Moment bounds for a ligand-bridged chain of ions of spin 1/2, 1 and 1/2, with an extra electron

The cluster has six orbitals and nine electrons, with model parameters in eV:
- ions A and C: orbital d₁ at ε = −4; U = 8
- ligands L and M: orbital p at ε = 0; no interaction
- ion B: orbitals d₁ and d₂ at ε = −10; U = 8, J = 1
Each atom has Σ εᵢnᵢ + U Σ nᵢ↑nᵢ↓, plus Kanamori's (U − 5J/2)nᵢnⱼ − 2J Sᵢ·Sⱼ + J(c†ᵢ↑c†ᵢ↓cⱼ↓cⱼ↑ + h.c.) for each pair of its orbitals. The hopping −t Σσ (c†ᵢσ cⱼσ + h.c.) has t = 0.8 for A(d₁)–L(p), B(d₁)–L(p), B(d₁)–M(p) and C(d₁)–M(p).

E(S) is this finite model's lowest energy with total spin S, measured from −19 eV, the rounded minimum without hopping. Do high-degree operators on single atoms or bilinears between atoms give the better lower bound?

Bounds are rounded outwards (lower ones down, upper ones up). Gaps and percentages come from the printed numbers.

Writing n(s) for n electrons with spin s, the interacting atoms have these lowest energies at and near their fillings:
- A and C: 0(0) at 0; 1(1/2) at −4; 2(0) at 0
- B: 1(1/2) at −10; 2(0) at −13; 2(1) at −15; 3(1/2) at −11

Without hopping, a lowest state has 1(1/2) on A, 2(0) on L, 2(1) on B, 2(0) on M and 2(0) on C, at −4 − 15. With it, numerical eigenvectors give E(1/2) ≤ −0.5808 and E(3/2) ≤ −0.5871. For certified lower bounds we minimize ⟨H⟩ over symmetric moments that make ⟨X†Y⟩ positive semidefinite for X and Y in one list for the whole cluster, in a state annihilated by Σnᵢ − 9, by the total Sᶻ − S and S⁺, and by operators that lead to an impossible sector. The list always has 1, c, c† and the bilinears within each atom.

One route adds the bilinears between atoms, which gives the D, Q and G conditions. The other makes each interacting atom's density matrix positive, and adds the spin-½ parts of its cubic operators c†cc and quintic ones c†c†ccc, with adjoints, in which just one orbital, a hopping one, appears an odd number of times. For example, with B's orbitals numbered in order, the commutator of c₁↑ with that atom's energy is −10c₁↑ + 8n₁↓c₁↑ + 5n₂↑c₁↑ + 6n₂↓c₁↑ − S⁻₂c₁↓ + c†₁↓c₂↓c₂↑. Spin dressing adds Sᶻc↑ + S⁻c↓, with an ion's spin and another atom's hopping electron.

constraints | moments for each S | seconds | E(1/2) ≥ | E(3/2) ≥ | gap/|E(1/2)|
atomic density matrices | 81, 81 | 0.2 | −1.009 | −0.5872 | 74%
those + cubic | 115, 115 | 0.4 | −0.703 | −0.5872 | 21%
those + cubic + quintic | 139, 139 | 0.5 | −0.6714 | −0.5872 | 16%
DQG | 314, 314 | 0.7 | −1.035 | −0.5872 | 78%
DQG + atomic density matrices | 319, 319 | 1.4 | −0.6304 | −0.5872 | 8.5%
both routes | 353, 353 | 1.6 | −0.5989 | −0.5872 | 3.1%
both + spin dressing | 506, 506 | 3.1 | −0.5885 | −0.5872 | 1.3%

For the doublet, which hopping takes down to −0.581 eV, DQG leaves 5.0 times the gap that the atomic route does. The trial states put the doublet 6.3 meV above the quartet, but the best bracket on E(1/2) is 7.7 meV wide, so the table doesn't prove that order. These are some uncertified optimal moments for S = 1/2, each rounded on its own, where a hop is Σσ (c†c + h.c.).

mean of | first row | with cubic | DQG | last row | trial state, symmetrized
electrons in A(d₁) | 1.108 | 1.257 | 1.287 | 1.347 | 1.388
electrons in L(p) | 1.892 | 1.921 | 1.956 | 1.934 | 1.935
electrons in B(d₁) | 1.000 | 1.234 | 1.264 | 1.308 | 1.354
electrons in B(d₂) | 2.000 | 1.410 | 1.251 | 1.131 | 1.000
spin squared on A | 0.669 | 0.557 | 0.535 | 0.490 | 0.459
spin squared on B | 0.750 | 1.194 | 1.302 | 1.442 | 1.554
hop A(d₁)–L(p) | 0.570 | 0.419 | 0.312 | 0.356 | 0.346
hop L(p)–B(d₁) | 0.600 | 0.417 | 0.217 | 0.354 | 0.348
spin product of A and B | −0.333 | −0.392 | −0.395 | −0.312 | −0.321

Scaling every hopping changes the comparison as follows, leaving out S = 3/2 (within 1 meV throughout).

S | factor | E(S) ≤ | with cubic | gap | DQG | gap
1/2 | 0.25 | −0.0380 | −0.0460 | 21% | −0.650 | 1611%
1/2 | 0.5 | −0.1507 | −0.1822 | 21% | −0.724 | 380%
1/2 | 2 | −2.1040 | −2.453 | 17% | −2.326 | 11%
1/2 | 4 | −7.64038 | −7.812 | 2.2% | −7.64116 | 0.010%